What an optimal T2′ certificate looks like

Example 1: cis-diazene with its H1–N2–N3–H4 dihedral at 70°, in cc-pVDZ

cis-diazene (H₂N₂, SMILES [H]/N=N\[H], with its heavy atoms numbered from the left), turned about its N2–N3 bond so that the dihedral H1–N2–N3–H4 is 70° (from 0°). Its nuclei are fixed at these points, in Å:
H1 1.132 −0.472 0.655
N2 0.602 0.028 −0.094
N3 −0.602 −0.028 −0.094
H4 −1.132 0.472 0.655
We keep 12 electrons in 36 localized RHF/cc-pVDZ orbitals, and freeze 4 core electrons. Filled in Hartree–Fock: 1 = σ(H1–N2), 2 = sp(N2), 3 = σ(N2–N3), 4 = π(N2–N3), 5 = sp(N3), 6 = σ(N3–H4). Empty: 7 = σ*(H1–N2), 8 = σ*(N2–N3), 9 = π*(N2–N3), 10 = σ*(N3–H4). Outer (empty, and beyond the valence shells): 11–14 = s, px, py, pz on H1; 15–23 = s, px, py, pz, dxy, dyz, dz², dxz, dx²−y² on N2; 24–32 = s, px, py, pz, dxy, dyz, dz², dxz, dx²−y² on N3; 33–36 = s, px, py, pz on H4.

H is the Hamiltonian in these orbitals, defined by its integrals rounded to doubles, and E₀ is its lowest singlet energy, in this finite basis and not the continuum. Energies are in millihartree, measured from the Hartree–Fock energy, rounded to −109.92702 hartree. Hartree–Fock means the solution that our iterations reach, which need not be the lowest. Bounds are proved, rounding errors included, and other numbers are only computed. The bounds are rounded outwards, and the windows between them come from the printed numbers. A solve can stop short of its optimum, usually by under 0.1 millihartree, so two solves of the same program can differ slightly.

A lower bound L comes from a semidefinite program that writes H − L as a sum of squares, plus terms that vanish at this electron number and spin. The P, Q and G conditions supply the squares O†O in which O is a sum of terms a_p a_q (P), of terms a†_p a†_q (Q), or of terms a†_p a_q and a constant (G). The T2′ condition supplies (C + u)†(C + u) + (C + v)(C + v)†, whose three-body parts cancel. Here C is a sum of cubic terms a†_p a_q a_r, and u and v are sums of single annihilators. We use the doublet part of T2′, in which C has spin ½ and is a sum of terms E_pq a_r, where E_pq = a†_p↑ a_q↑ + a†_p↓ a_q↓. The dual program minimizes the energy over one- and two-electron density matrices that give the vanishing terms a zero mean and no allowed square a negative one. No real state need have these relaxed density matrices. A square's mean is a quadratic form in its coefficients, so each condition says that this form's matrix has no negative eigenvalue. To write it, we normal-order the terms with respect to Hartree–Fock, and count distinct products of spin-orbital operators as orthonormal.

An upper bound comes from a trial state, for which we try two or more choices of orbitals and starting point, suggested by a rough solve with T2′, and keep the most promising. Apart from the bound, we compute the state's second-order perturbation correction, from a random sample of its terms if there are too many to sum. After the rough solve, each solve starts near the trial state's density matrices or from an earlier solution, so a relaxed value that hardly affects the lower bound can stay too close to the trial state's.

A selected-CI trial state of about 1.4 million determinants in localized orbitals gives E₀ ≤ −359.4, and second-order perturbation theory would lower its energy by 7.8. P, Q and G give E₀ ≥ −479.6, so the window between the bounds is 120.2 wide. Adding T2′ gives E₀ ≥ −370.2, a window of 10.8.

Where the energy is. The pair energy of two occupied orbitals is the mean of the terms of H that move an electron from each into the empty orbitals.
pair (a selection) | in the trial state | relaxed, with P, Q and G | relaxed, with T2′ too
1,2: σ(H1–N2), sp(N2) | −16.1 | −17.2 | −16.6
1,3: σ(H1–N2), σ(N2–N3) | −9.0 | −12.4 | −9.5
1,4: σ(H1–N2), π(N2–N3) | −15.5 | −19.1 | −16.3
2,3: sp(N2), σ(N2–N3) | −11.8 | −14.6 | −12.5
2,5: sp(N2), sp(N3) | −2.7 | −3.6 | −3.2
3,3: σ(N2–N3), σ(N2–N3) | −17.5 | −28.7 | −18.2
4,4: π(N2–N3), π(N2–N3) | −37.6 | −39.3 | −37.9
4,5: π(N2–N3), sp(N3) | −18.7 | −19.9 | −19.2
5,5: sp(N3), sp(N3) | −22.8 | −30.4 | −23.7
6,6: σ(N3–H4), σ(N3–H4) | −28.0 | −37.4 | −28.8

Where the slack is. The certificate isn't unique, since a conserved quantity such as N̂ times an annihilator can be moved between C and u and v. We move all of those out of C, which makes its coefficients traceless. A block's weight is the sum of its squared coefficients, its rank counts its orthogonal squares that weigh over 1 millihartree, and its slack is the mean of its squares in the trial state. The slacks add up to the window, apart from rounding. A spin multiplet of squares counts once in the rank, and in full in the weight. With T2′, the ranks can depend on how many squares our solver starts with, and need not be what the optimum requires. With P, Q and G alone:
block | rank | weight | slack
singlet P | 470 | 63000 | 19.46
triplet P | 386 | 120000 | 14.45
singlet Q | 14 | 1300 | 6.47
triplet Q | 3 | 240 | 1.67
singlet G | 187 | 66000 | 56.19
triplet G | 113 | 32000 | 21.91
With T2′:
block | rank | weight | slack
singlet P | 157 | 17000 | 0.17
triplet P | 133 | 17000 | 0.03
singlet Q | 2 | 120 | 0.07
triplet Q | 0 | under 1 | 0.00
singlet G | 27 | 5100 | 1.25
triplet G | 10 | 170 | 0.00
T2′ | 40 | 98000 | 9.25

Dressed annihilators. The Hartree–Fock state is annihilated by a_s if s is empty and by a†_s if s is filled. So call a_s the leading term of s, in u if s is empty and in v if it is filled. Let Z be the Gram matrix of the T2′ squares' coefficients, shared equally between the two spins, and let W be its block on the leading terms. Column s of Z W⁻¹ defines a square τ_s with the coefficient 1 on the leading term of s and 0 on the other leading terms. Here W is nearly singular, so in forming the τ_s we don't count the leading term of 9. With no repulsion, W could be f − μ on the empty orbitals and μ − f on the filled ones, for the Fock matrix f and a Fermi level μ. The table compares them, for the valence orbitals and one outer orbital of each type. It then gives, in thousandths, the trial state's mean of the leading term's square alone (n_s or 1 − n_s, for one spin), its mean of τ_s, and the mean of τ_s at the relaxed density matrices of P, Q and G, where a negative value is a violation. We start the solver with each W_ss near |f_ss − μ|. We stop it once the bound has settled, so a W_ss that hardly affects the bound can still be well off its optimal value.
orbital (a selection) | f_ss | W_ss | leading term alone | τ_s | τ_s, relaxed
1 σ(H1–N2) | −830 | 475 | 20.2 | 2.10 | 7.9
2 sp(N2) | −558 | 188 | 21.9 | 7.19 | 63.9
3 σ(N2–N3) | −1165 | 742 | 15.2 | 0.53 | −12.0
4 π(N2–N3) | −526 | 234 | 57.5 | 2.35 | −14.4
5 sp(N3) | −558 | 188 | 21.9 | 7.18 | 63.8
6 σ(N3–H4) | −830 | 475 | 20.2 | 2.10 | 7.9
7 σ*(H1–N2) | 528 | 376 | 16.1 | 0.48 | −3.5
8 σ*(N2–N3) | 898 | 657 | 13.6 | 0.36 | −6.7
9 π*(N2–N3) | 202 | 57 | 62.9 | – | –
10 σ*(N3–H4) | 528 | 376 | 16.1 | 0.48 | −3.5
11 outer s(H1) | 625 | 497 | 1.0 | 0.13 | 0.4
12 outer px(H1) | 1936 | 1699 | 0.7 | 0.04 | −0.2
15 outer s(N2) | 1563 | 1360 | 2.4 | 0.09 | −0.5
16 outer px(N2) | 1057 | 916 | 2.2 | 0.11 | −0.2
19 outer dxy(N2) | 2462 | 2175 | 1.8 | 0.08 | −1.2

Off the diagonal:
orbitals (a selection) | f_st | W_st
3,6 (occupied) | −171 | 145
1,2 (occupied) | −165 | 140
3,5 (occupied) | −134 | 115
2,5 (occupied) | −77 | 62
22,31 (empty) | 532 | 491
19,28 (empty) | 521 | 480
15,23 (empty) | 323 | 299
7,11 (empty) | −319 | −243

Double excitations. If the state has the amplitude t on the excitation i↑ j↓ → a↑ b↓, then to first order τ_a needs the term −t E_bj a_i and τ_i the term t E_jb a_a, in order to vanish on it. First-order perturbation theory with the diagonal of f gives t = −(ai|bj)/Δ, where Δ = f_aa + f_bb − f_ii − f_jj. The trial state's counterpart is ⟨a†_a↑ a†_b↓ a_j↓ a_i↑⟩.
i,j → a,b (a selection) | (ai|bj) | Δ | first-order t | trial state | coefficient in τ_a | in τ_i
1,1 → 7,7: σ(H1–N2), σ(H1–N2) → σ*(H1–N2), σ*(H1–N2) | 166 | 2716 | −0.061 | −0.082 | 0.073 | −0.074
1,1 → 9,9: σ(H1–N2), σ(H1–N2) → π*(N2–N3), π*(N2–N3) | 29 | 2064 | −0.014 | −0.018 | – | −0.034
2,2 → 9,9: sp(N2), sp(N2) → π*(N2–N3), π*(N2–N3) | 43 | 1520 | −0.028 | −0.050 | – | −0.145
2,2 → 9,20: sp(N2), sp(N2) → π*(N2–N3), outer dyz(N2) | −46 | 3634 | 0.013 | 0.016 | – | 0.016
2,2 → 21,21: sp(N2), sp(N2) → outer dz²(N2), outer dz²(N2) | 90 | 5858 | −0.015 | −0.018 | 0.018 | −0.007
2,5 → 9,9: sp(N2), sp(N3) → π*(N2–N3), π*(N2–N3) | −9 | 1520 | 0.006 | 0.038 | – | 0.102
3,3 → 8,8: σ(N2–N3), σ(N2–N3) → σ*(N2–N3), σ*(N2–N3) | 178 | 4126 | −0.043 | −0.049 | 0.050 | −0.047
3,4 → 8,9: σ(N2–N3), π(N2–N3) → σ*(N2–N3), π*(N2–N3) | 132 | 2791 | −0.047 | −0.046 | 0.052 | −0.049
4,3 → 8,9: π(N2–N3), σ(N2–N3) → σ*(N2–N3), π*(N2–N3) | 28 | 2791 | −0.010 | −0.019 | 0.015 | −0.020
4,4 → 9,9: π(N2–N3), π(N2–N3) → π*(N2–N3), π*(N2–N3) | 173 | 1456 | −0.119 | −0.175 | – | −0.188
4,6 → 9,9: π(N2–N3), σ(N3–H4) → π*(N2–N3), π*(N2–N3) | −5 | 1760 | 0.003 | 0.019 | – | 0.026
4,6 → 9,10: π(N2–N3), σ(N3–H4) → π*(N2–N3), σ*(N3–H4) | −52 | 2086 | 0.025 | 0.024 | – | 0.029
5,5 → 10,10: sp(N3), sp(N3) → σ*(N3–H4), σ*(N3–H4) | 30 | 2172 | −0.014 | −0.020 | 0.023 | −0.024
5,5 → 24,27: sp(N3), sp(N3) → outer s(N3), outer pz(N3) | −58 | 3772 | 0.015 | 0.019 | −0.020 | −0.007
5,5 → 27,27: sp(N3), sp(N3) → outer pz(N3), outer pz(N3) | 75 | 3302 | −0.023 | −0.028 | 0.029 | 0.002
6,4 → 9,10: σ(N3–H4), π(N2–N3) → π*(N2–N3), σ*(N3–H4) | −13 | 2086 | 0.006 | 0.017 | – | 0.012
6,6 → 33,33: σ(N3–H4), σ(N3–H4) → outer s(H4), outer s(H4) | 46 | 2910 | −0.016 | −0.016 | 0.017 | −0.010
6,6 → 35,35: σ(N3–H4), σ(N3–H4) → outer py(H4), outer py(H4) | 77 | 5450 | −0.014 | −0.016 | 0.017 | −0.008

Other terms. These are the largest coefficients of E_pq a_r in some of the τ_s. Before each we give the integral (sr|pq), to which its product with a†_s contributes.

τ_3, led by σ(N2–N3):
p,q,r | (sr|pq) | coefficient
8,8,3: σ*(N2–N3), σ*(N2–N3), σ(N2–N3) | 788 | −0.07
3,3,3: σ(N2–N3), σ(N2–N3), σ(N2–N3) | 888 | −0.06
8,32,3: σ*(N2–N3), outer dx²−y²(N3), σ(N2–N3) | −101 | 0.06
8,23,3: σ*(N2–N3), outer dx²−y²(N2), σ(N2–N3) | 101 | −0.06
4,9,8: π(N2–N3), π*(N2–N3), σ*(N2–N3) | 132 | −0.05
20,20,8: outer dyz(N2), outer dyz(N2), σ*(N2–N3) | 115 | −0.05
29,29,8: outer dyz(N3), outer dyz(N3), σ*(N2–N3) | −115 | 0.05
30,30,8: outer dz²(N3), outer dz²(N3), σ*(N2–N3) | −110 | 0.05

τ_4, led by π(N2–N3):
p,q,r | (sr|pq) | coefficient
5,5,9: sp(N3), sp(N3), π*(N2–N3) | −148 | 0.20
2,2,9: sp(N2), sp(N2), π*(N2–N3) | 148 | −0.19
20,20,9: outer dyz(N2), outer dyz(N2), π*(N2–N3) | 147 | −0.19
29,29,9: outer dyz(N3), outer dyz(N3), π*(N2–N3) | −147 | 0.19
4,9,9: π(N2–N3), π*(N2–N3), π*(N2–N3) | 173 | −0.19
26,26,9: outer py(N3), outer py(N3), π*(N2–N3) | −111 | 0.17
17,17,9: outer py(N2), outer py(N2), π*(N2–N3) | 111 | −0.17
30,30,9: outer dz²(N3), outer dz²(N3), π*(N2–N3) | −128 | 0.17

τ_8, led by σ*(N2–N3):
p,q,r | (sr|pq) | coefficient
9,4,3: π*(N2–N3), π(N2–N3), σ(N2–N3) | 132 | 0.05
8,3,3: σ*(N2–N3), σ(N2–N3), σ(N2–N3) | 178 | 0.05
5,5,3: sp(N3), sp(N3), σ(N2–N3) | −121 | −0.04
2,2,3: sp(N2), sp(N2), σ(N2–N3) | 121 | 0.04
4,9,3: π(N2–N3), π*(N2–N3), σ(N2–N3) | 132 | 0.04
1,1,3: σ(H1–N2), σ(H1–N2), σ(N2–N3) | 106 | 0.04
6,6,3: σ(N3–H4), σ(N3–H4), σ(N2–N3) | −106 | −0.04
8,3,32: σ*(N2–N3), σ(N2–N3), outer dx²−y²(N3) | −25 | 0.04

τ_18, led by outer pz(N2):
p,q,r | (sr|pq) | coefficient
18,2,18: outer pz(N2), sp(N2), outer pz(N2) | 59 | −0.03
18,2,2: outer pz(N2), sp(N2), sp(N2) | 75 | 0.03
17,9,2: outer py(N2), π*(N2–N3), sp(N2) | −50 | −0.02
9,4,2: π*(N2–N3), π(N2–N3), sp(N2) | 43 | 0.02
15,2,2: outer s(N2), sp(N2), sp(N2) | −58 | −0.02
19,19,2: outer dxy(N2), outer dxy(N2), sp(N2) | 97 | 0.02
9,9,2: π*(N2–N3), π*(N2–N3), sp(N2) | 77 | 0.02
23,23,2: outer dx²−y²(N2), outer dx²−y²(N2), sp(N2) | 100 | 0.02

How the squares rebuild H. The term a†_s↑ a†_p↓ a_q↓ a_r↑ has the coefficient (sr|pq) in H. The T2′ squares supply it through products of a cubic term with a single operator from u or v, which can carry any of the four indices, and through products of two cubic terms. Up to rounding, the parts in each row add up to the integral.
integral (a selection) | value | single s | single r | single p | single q | two cubic terms | P | Q and G
(3,4|3,4) | 71 | 21 | 5 | 21 | 5 | 5 | 1 | 14
(3,4|3,28) | 46 | 9 | 1 | 10 | 19 | 3 | 0 | 4
(3,4|8,9) | 47 | 12 | 11 | 14 | 2 | 5 | 0 | 3
(3,4|24,26) | 40 | 16 | 6 | 3 | 3 | 8 | 0 | 5
(3,5|3,31) | −32 | −5 | 0 | −5 | −17 | −2 | 0 | −2
(3,8|3,8) | 178 | 34 | 37 | 34 | 37 | 9 | 3 | 24
(3,8|9,17) | −66 | −17 | −16 | 0 | −15 | −7 | 0 | −11
(4,9|4,9) | 173 | 45 | 8 | 45 | 8 | 43 | 2 | 22
(4,9|26,9) | −72 | −15 | 0 | −22 | 0 | −20 | 0 | −13
(10,35|10,35) | 83 | −1 | 20 | −1 | 20 | −2 | 48 | −1
(10,36|10,36) | 88 | 0 | 21 | 0 | 21 | −2 | 49 | 0

Example 2: hydrazoic acid, in cc-pVDZ

The definitions and methods carry over from above, with every symbol now referring to this example.

Hydrazoic acid (HN₃, SMILES N=[N+]=[N-], with its heavy atoms numbered from the left). Its nuclei are fixed at these points, in Å:
N1 0.136 −1.073 0
N2 −0.043 0.1 0
N3 −0.003 1.22 0
H −0.623 −1.731 0
We keep 16 electrons in 44 localized RHF/cc-pVDZ orbitals, and freeze 6 core electrons. Filled in Hartree–Fock: 1 = sp(N1), 2 = σ(N1–N2), 3 = πz(N1–N2), 4 = σ(N1–H), 5 = σ(N2–N3), 6 = π(N2–N3), 7 = πz(N2–N3), 8 = sp(N3). Empty: 9 = σ*(N1–N2), 10 = πz*(N1–N2–N3), 11 = σ*(N1–H), 12 = π*(N2–N3), 13 = σ*(N2–N3). Outer (empty, and beyond the valence shells): 14–22 = s, px, py, pz, dxy, dyz, dz², dxz, dx²−y² on N1; 23–31 = s, px, py, pz, dxy, dyz, dz², dxz, dx²−y² on N2; 32–40 = s, px, py, pz, dxy, dyz, dz², dxz, dx²−y² on N3; 41–44 = s, px, py, pz on H.

Energies are in millihartree, measured from the Hartree–Fock energy, rounded to −163.84991 hartree.

A selected-CI trial state of about 2 million determinants in localized orbitals gives E₀ ≤ −506.2, and second-order perturbation theory would lower its energy by 13.3. P, Q and G give E₀ ≥ −680.7, so the window between the bounds is 174.5 wide. Adding T2′ gives E₀ ≥ −527.6, a window of 21.4.

Where the energy is.
pair (a selection) | in the trial state | relaxed, with P, Q and G | relaxed, with T2′ too
1,3: sp(N1), πz(N1–N2) | −29.5 | −36.3 | −31.5
4,4: σ(N1–H), σ(N1–H) | −24.5 | −34.5 | −25.7
5,6: σ(N2–N3), π(N2–N3) | −25.3 | −35.0 | −26.7
5,7: σ(N2–N3), πz(N2–N3) | −24.0 | −33.6 | −25.4
6,6: π(N2–N3), π(N2–N3) | −25.2 | −32.7 | −26.1
6,7: π(N2–N3), πz(N2–N3) | −38.5 | −46.8 | −40.1
8,8: sp(N3), sp(N3) | −21.8 | −32.2 | −23.0

Where the slack is. With P, Q and G alone:
block | rank | weight | slack
singlet P | 656 | 67000 | 26.59
triplet P | 533 | 140000 | 21.01
singlet Q | 21 | 2000 | 8.28
triplet Q | 2 | 220 | 1.10
singlet G | 285 | 88000 | 86.94
triplet G | 166 | 42000 | 30.49
With T2′:
block | rank | weight | slack
singlet P | 231 | 16000 | 0.26
triplet P | 176 | 16000 | 0.03
singlet Q | 1 | 69 | 0.04
triplet Q | 0 | under 1 | 0.00
singlet G | 27 | 7000 | 2.74
triplet G | 4 | 32 | 0.00
T2′ | 52 | 120000 | 18.17

Dressed annihilators.
orbital (a selection) | f_ss | W_ss | leading term alone | τ_s | τ_s, relaxed
1 sp(N1) | −597 | 280 | 26.6 | 1.80 | −9.7
2 σ(N1–N2) | −1273 | 869 | 14.3 | 0.76 | −13.1
3 πz(N1–N2) | −492 | 203 | 32.6 | 1.93 | −1.7
4 σ(N1–H) | −856 | 542 | 17.2 | 0.89 | −10.4
5 σ(N2–N3) | −1386 | 957 | 12.0 | 0.60 | −10.0
6 π(N2–N3) | −645 | 338 | 34.9 | 1.30 | −13.8
7 πz(N2–N3) | −612 | 303 | 34.0 | 1.35 | −7.0
8 sp(N3) | −725 | 362 | 16.3 | 0.92 | −8.4
9 σ*(N1–N2) | 895 | 630 | 12.9 | 0.66 | −6.2
10 πz*(N1–N2–N3) | 259 | 119 | 48.6 | 2.06 | −23.3
11 σ*(N1–H) | 563 | 380 | 10.7 | 0.76 | −1.0
12 π*(N2–N3) | 249 | 97 | 45.7 | 2.72 | −15.5
13 σ*(N2–N3) | 1066 | 807 | 11.0 | 0.49 | −4.9
14 outer s(N1) | 1646 | 1430 | 2.1 | 0.14 | −0.4
15 outer px(N1) | 1108 | 923 | 3.5 | 0.18 | −0.2
18 outer dxy(N1) | 2762 | 2446 | 1.8 | 0.12 | −0.9
41 outer s(H) | 635 | 457 | 0.8 | 0.28 | 0.3
42 outer px(H) | 2229 | 1945 | 0.5 | 0.05 | −0.1

Off the diagonal:
orbitals (a selection) | f_st | W_st
5,8 (occupied) | −195 | 170
1,2 (occupied) | −166 | 140
1,4 (occupied) | −163 | 136
2,4 (occupied) | −150 | 128
29,31 (empty) | 642 | 596
28,37 (empty) | 583 | 548
19,28 (empty) | 551 | 518
23,31 (empty) | −514 | −485

Double excitations.
i,j → a,b (a selection) | (ai|bj) | Δ | first-order t | trial state | coefficient in τ_a | in τ_i
1,1 → 12,12: sp(N1), sp(N1) → π*(N2–N3), π*(N2–N3) | 58 | 1692 | −0.034 | −0.046 | 0.055 | −0.060
1,1 → 15,15: sp(N1), sp(N1) → outer px(N1), outer px(N1) | 71 | 3410 | −0.021 | −0.024 | 0.027 | −0.015
1,6 → 12,12: sp(N1), π(N2–N3) → π*(N2–N3), π*(N2–N3) | −19 | 1740 | 0.011 | 0.026 | −0.033 | 0.029
2,1 → 9,12: σ(N1–N2), sp(N1) → σ*(N1–N2), π*(N2–N3) | −55 | 3014 | 0.018 | 0.022 | −0.020 | 0.022
2,2 → 9,9: σ(N1–N2), σ(N1–N2) → σ*(N1–N2), σ*(N1–N2) | 178 | 4336 | −0.041 | −0.046 | 0.046 | −0.046
2,3 → 9,10: σ(N1–N2), πz(N1–N2) → σ*(N1–N2), πz*(N1–N2–N3) | 101 | 2919 | −0.035 | −0.035 | 0.037 | −0.039
3,1 → 10,12: πz(N1–N2), sp(N1) → πz*(N1–N2–N3), π*(N2–N3) | −60 | 1597 | 0.038 | 0.043 | −0.051 | 0.061
3,3 → 10,10: πz(N1–N2), πz(N1–N2) → πz*(N1–N2–N3), πz*(N1–N2–N3) | 112 | 1502 | −0.075 | −0.083 | 0.100 | −0.115
3,3 → 17,17: πz(N1–N2), πz(N1–N2) → outer pz(N1), outer pz(N1) | 88 | 3022 | −0.029 | −0.029 | 0.034 | −0.016
3,4 → 10,12: πz(N1–N2), σ(N1–H) → πz*(N1–N2–N3), π*(N2–N3) | 32 | 1856 | −0.017 | −0.019 | 0.026 | −0.028
3,7 → 10,10: πz(N1–N2), πz(N2–N3) → πz*(N1–N2–N3), πz*(N1–N2–N3) | −9 | 1622 | 0.006 | 0.029 | −0.037 | 0.030
4,3 → 11,17: σ(N1–H), πz(N1–N2) → σ*(N1–H), outer pz(N1) | −65 | 2930 | 0.022 | 0.021 | −0.022 | 0.019
4,4 → 11,11: σ(N1–H), σ(N1–H) → σ*(N1–H), σ*(N1–H) | 161 | 2838 | −0.057 | −0.070 | 0.066 | −0.061
5,5 → 13,13: σ(N2–N3), σ(N2–N3) → σ*(N2–N3), σ*(N2–N3) | 174 | 4904 | −0.035 | −0.039 | 0.039 | −0.037
6,5 → 12,13: π(N2–N3), σ(N2–N3) → π*(N2–N3), σ*(N2–N3) | 128 | 3346 | −0.038 | −0.037 | 0.041 | −0.040
6,6 → 12,12: π(N2–N3), π(N2–N3) → π*(N2–N3), π*(N2–N3) | 158 | 1788 | −0.088 | −0.103 | 0.112 | −0.115
6,7 → 10,12: π(N2–N3), πz(N2–N3) → πz*(N1–N2–N3), π*(N2–N3) | −14 | 1765 | 0.008 | 0.021 | −0.018 | 0.020
7,1 → 10,12: πz(N2–N3), sp(N1) → πz*(N1–N2–N3), π*(N2–N3) | 22 | 1717 | −0.013 | −0.025 | 0.032 | −0.030
7,6 → 10,12: πz(N2–N3), π(N2–N3) → πz*(N1–N2–N3), π*(N2–N3) | −119 | 1765 | 0.067 | 0.063 | −0.077 | 0.080
7,7 → 10,10: πz(N2–N3), πz(N2–N3) → πz*(N1–N2–N3), πz*(N1–N2–N3) | 139 | 1742 | −0.080 | −0.090 | 0.101 | −0.107
8,8 → 10,10: sp(N3), sp(N3) → πz*(N1–N2–N3), πz*(N1–N2–N3) | 48 | 1968 | −0.024 | −0.028 | 0.037 | −0.043
8,8 → 12,12: sp(N3), sp(N3) → π*(N2–N3), π*(N2–N3) | 67 | 1948 | −0.034 | −0.041 | 0.050 | −0.063
8,8 → 32,32: sp(N3), sp(N3) → outer s(N3), outer s(N3) | 91 | 4400 | −0.021 | −0.025 | 0.026 | −0.018
8,8 → 34,34: sp(N3), sp(N3) → outer py(N3), outer py(N3) | 57 | 3260 | −0.017 | −0.022 | 0.023 | −0.015

Other terms.

τ_1, led by sp(N1):
p,q,r | (sr|pq) | coefficient
15,15,1: outer px(N1), outer px(N1), sp(N1) | 511 | −0.16
22,22,1: outer dx²−y²(N1), outer dx²−y²(N1), sp(N1) | 647 | −0.15
18,18,1: outer dxy(N1), outer dxy(N1), sp(N1) | 654 | −0.15
16,16,1: outer py(N1), outer py(N1), sp(N1) | 441 | −0.15
1,1,1: sp(N1), sp(N1), sp(N1) | 707 | −0.14
1,1,12: sp(N1), sp(N1), π*(N2–N3) | −124 | 0.14
21,21,1: outer dxz(N1), outer dxz(N1), sp(N1) | 625 | −0.13
14,14,1: outer s(N1), outer s(N1), sp(N1) | 506 | −0.13

τ_7, led by πz(N2–N3):
p,q,r | (sr|pq) | coefficient
38,38,10: outer dz²(N3), outer dz²(N3), πz*(N1–N2–N3) | 132 | −0.15
39,39,10: outer dxz(N3), outer dxz(N3), πz*(N1–N2–N3) | 126 | −0.15
35,35,10: outer pz(N3), outer pz(N3), πz*(N1–N2–N3) | 108 | −0.15
8,8,10: sp(N3), sp(N3), πz*(N1–N2–N3) | 151 | −0.14
37,37,10: outer dyz(N3), outer dyz(N3), πz*(N1–N2–N3) | 118 | −0.13
32,32,10: outer s(N3), outer s(N3), πz*(N1–N2–N3) | 104 | −0.12
33,33,10: outer px(N3), outer px(N3), πz*(N1–N2–N3) | 89 | −0.11
7,10,10: πz(N2–N3), πz*(N1–N2–N3), πz*(N1–N2–N3) | 139 | −0.11

How the squares rebuild H.
integral (a selection) | value | single s | single r | single p | single q | two cubic terms | P | Q and G
(2,9|2,9) | 178 | 39 | 32 | 39 | 32 | 7 | 4 | 25
(3,20|14,17) | 69 | 7 | 39 | 2 | 0 | 4 | 1 | 17
(4,44|11,44) | −68 | −11 | −23 | 0 | −24 | 2 | −11 | −1
(5,6|5,6) | 88 | 26 | 10 | 26 | 10 | 6 | 1 | 9
(5,6|12,13) | 58 | 27 | 5 | 2 | 19 | 3 | 0 | 3
(5,7|5,7) | 86 | 26 | 9 | 26 | 9 | 6 | 1 | 9
(5,13|5,13) | 174 | 35 | 35 | 35 | 35 | 6 | 3 | 25
(7,8|32,35) | 59 | 18 | 19 | 10 | 0 | 8 | 0 | 5
(11,42|11,42) | 95 | −1 | 22 | −1 | 22 | 0 | 52 | 0
(11,43|11,43) | 92 | −1 | 23 | −1 | 23 | 0 | 48 | 0

Example 3: fluoramine, in cc-pVDZ

The definitions and methods carry over from above, with every symbol now referring to this example.

Fluoramine (FH₂N, SMILES NF). Its nuclei are fixed at these points, in Å:
N −0.663 0.132 0
F 0.731 −0.019 0
H3 −0.969 −0.38 −0.83
H4 −0.969 −0.38 0.83
We keep 14 electrons in 36 delocalized RHF/cc-pVDZ orbitals, and freeze 4 core electrons. They are named by their main parts. Filled in Hartree–Fock: 1 = σ(N–F) + s(F), 2 = sp(N) + σ(N–H3) + σ(N–H4) − s(F), 3 = σ(N–H3) − σ(N–H4) − pz(F), 4 = sp(N) + σ(N–F) − σ(N–H3) − σ(N–H4) − s(F) + p(F), 5 = sp(N) − σ(N–F) + s(F) + p(F), 6 = σ(N–H3) − σ(N–H4) + pz(F), 7 = sp(N) − p(F). Empty: 8 = σ*(N–F), 9 = σ*(N–H3) + σ*(N–H4), 10 = σ*(N–H3) − σ*(N–H4). Outer (empty, and beyond the valence shells): 11–19 = s, px, py, pz, dxy, dyz, dz², dxz, dx²−y² on N; 20–28 = s, px, py, pz, dxy, dyz, dz², dxz, dx²−y² on F; 29–32 = s, px, py, pz on H3; 33–36 = s, px, py, pz on H4.

Energies are in millihartree, measured from the Hartree–Fock energy, rounded to −154.97143 hartree.

A selected-CI trial state of about 1 million determinants in localized orbitals gives E₀ ≤ −382.9, and second-order perturbation theory would lower its energy by 4.8. P, Q and G give E₀ ≥ −482.4, so the window between the bounds is 99.5 wide. Adding T2′ gives E₀ ≥ −390.3, a window of 7.4.

Where the energy is.
pair (a selection) | in the trial state | relaxed, with P, Q and G | relaxed, with T2′ too
3,6 | −17.8 | −22.6 | −18.2
4,5 | −25.1 | −28.2 | −25.7
4,6 | −19.1 | −21.6 | −19.7
4,7 | −16.5 | −20.9 | −17.2
5,5 | −18.3 | −22.9 | −18.7
5,6 | −21.1 | −25.0 | −21.9
7,7 | −15.8 | −19.8 | −16.3

Where the slack is. With P, Q and G alone:
block | rank | weight | slack
singlet P | 426 | 59000 | 17.72
triplet P | 345 | 130000 | 15.45
singlet Q | 18 | 2400 | 4.64
triplet Q | 2 | 330 | 1.11
singlet G | 208 | 80000 | 43.01
triplet G | 129 | 41000 | 17.54
With T2′:
block | rank | weight | slack
singlet P | 138 | 14000 | 0.08
triplet P | 119 | 15000 | 0.01
singlet Q | 1 | 92 | 0.01
triplet Q | 0 | under 1 | 0.00
singlet G | 21 | 4700 | 0.84
triplet G | 12 | 110 | 0.00
T2′ | 40 | 120000 | 6.39

Dressed annihilators.
orbital (a selection) | f_ss | W_ss | leading term alone | τ_s | τ_s, relaxed
1 | −1600 | 1216 | 6.9 | 0.15 | −4.9
2 | −1124 | 807 | 12.3 | 0.27 | −8.3
3 | −740 | 458 | 14.9 | 0.30 | −6.3
4 | −696 | 408 | 18.4 | 0.37 | −6.8
5 | −656 | 373 | 20.4 | 0.43 | −6.8
6 | −579 | 291 | 15.4 | 0.36 | −1.5
7 | −450 | 180 | 19.4 | 0.57 | 10.2
8 | 368 | 82 | 28.1 | 0.78 | −2.4
9 | 497 | 268 | 11.5 | 0.43 | −0.4
10 | 589 | 343 | 13.2 | 0.26 | −1.8
11 | 1577 | 1325 | 2.0 | 0.06 | −0.3
12 | 1012 | 787 | 1.5 | 0.08 | −0.3
15 | 2299 | 1980 | 2.2 | 0.06 | −1.5
20 | 2460 | 2105 | 3.3 | 0.06 | −0.7
21 | 1718 | 1415 | 3.2 | 0.07 | −0.3
24 | 4054 | 3649 | 1.5 | 0.03 | −0.9
29 | 639 | 466 | 0.9 | 0.16 | 0.1
30 | 1826 | 1557 | 0.8 | 0.04 | −0.2

Off the diagonal:
orbitals (a selection) | f_st | W_st
19,28 (empty) | −410 | −391
18,27 (empty) | 406 | 379
20,21 (empty) | −384 | −365
14,16 (empty) | −374 | −364

Double excitations.
i,j → a,b (a selection) | (ai|bj) | Δ | first-order t | trial state | coefficient in τ_a | in τ_i
1,1 → 8,8 | 89 | 3936 | −0.023 | −0.023 | 0.018 | −0.027
1,5 → 8,8 | −50 | 2992 | 0.017 | 0.021 | −0.022 | 0.018
2,2 → 8,8 | 66 | 2984 | −0.022 | −0.024 | 0.020 | −0.031
2,2 → 9,9 | 81 | 3242 | −0.025 | −0.029 | 0.025 | −0.027
2,3 → 9,10 | 56 | 2950 | −0.019 | −0.021 | 0.018 | −0.016
3,3 → 9,9 | 38 | 2474 | −0.015 | −0.019 | 0.019 | −0.019
3,3 → 10,10 | 86 | 2658 | −0.032 | −0.038 | 0.038 | −0.034
3,6 → 23,23 | −82 | 4415 | 0.019 | 0.020 | −0.022 | 0.014
4,1 → 8,8 | 45 | 3032 | −0.015 | −0.018 | 0.018 | −0.018
4,4 → 8,8 | 84 | 2128 | −0.039 | −0.048 | 0.052 | −0.056
4,4 → 22,22 | 81 | 4478 | −0.018 | −0.019 | 0.021 | −0.014
4,5 → 8,8 | −67 | 2088 | 0.032 | 0.040 | −0.044 | 0.039
5,5 → 8,8 | 102 | 2048 | −0.050 | −0.063 | 0.068 | −0.071
6,3 → 10,10 | 64 | 2497 | −0.026 | −0.031 | 0.031 | −0.027
6,6 → 10,10 | 53 | 2336 | −0.023 | −0.028 | 0.030 | −0.025
6,6 → 23,23 | 118 | 4254 | −0.028 | −0.030 | 0.032 | −0.020
7,7 → 8,8 | 37 | 1636 | −0.023 | −0.038 | 0.041 | −0.053
7,7 → 9,9 | 30 | 1894 | −0.016 | −0.021 | 0.023 | −0.023
7,7 → 10,10 | 35 | 2078 | −0.017 | −0.023 | 0.025 | −0.026
7,7 → 13,13 | 84 | 2988 | −0.028 | −0.033 | 0.037 | −0.023

Other terms.

τ_2:
p,q,r | (sr|pq) | coefficient
10,16,7 | −49 | 0.04
30,30,3 | 97 | −0.04
34,34,3 | −97 | 0.04
35,35,3 | −98 | 0.04
31,31,3 | 98 | −0.04
2,7,7 | 78 | −0.04
10,17,3 | 55 | −0.04
21,21,5 | −106 | 0.04

τ_3:
p,q,r | (sr|pq) | coefficient
23,23,6 | −217 | 0.10
26,26,6 | −286 | 0.08
25,25,6 | −277 | 0.08
3,6,6 | 205 | −0.07
22,22,6 | −188 | 0.07
27,27,6 | −272 | 0.07
20,20,6 | −194 | 0.06
35,35,6 | 115 | −0.06

τ_7:
p,q,r | (sr|pq) | coefficient
13,13,7 | 485 | −0.12
10,16,2 | −49 | 0.09
22,22,4 | −142 | 0.08
8,15,2 | 49 | −0.08
16,16,7 | 594 | −0.08
27,27,7 | 431 | 0.08
11,13,7 | 71 | −0.07
10,16,7 | −39 | 0.07

τ_10:
p,q,r | (sr|pq) | coefficient
32,32,7 | 50 | 0.05
36,36,7 | −50 | −0.05
30,30,7 | 53 | 0.05
34,34,7 | −53 | −0.05
17,10,9 | 42 | 0.05
31,31,7 | 58 | 0.04
35,35,7 | −58 | −0.04
6,3,10 | 130 | 0.04

How the squares rebuild H.
integral (a selection) | value | single s | single r | single p | single q | two cubic terms | P | Q and G
(1,5|1,5) | 129 | 45 | 7 | 45 | 7 | 5 | 0 | 19
(1,5|24,5) | 96 | 3 | 5 | 68 | 7 | 3 | 0 | 10
(3,6|3,6) | 205 | 35 | 20 | 35 | 20 | 79 | 1 | 16
(3,6|23,6) | 94 | 5 | 4 | 43 | 4 | 19 | 0 | 19
(6,23|6,23) | 118 | 5 | 40 | 5 | 40 | 6 | 1 | 20
(6,26|6,26) | 110 | 3 | 47 | 3 | 47 | −1 | 4 | 8
(6,26|20,23) | 82 | 7 | 67 | 2 | −6 | 4 | 0 | 9
(9,10|9,10) | 109 | 8 | 9 | 8 | 9 | 21 | 50 | 3
(20,23|20,23) | 102 | 13 | 18 | 13 | 18 | 28 | 10 | 2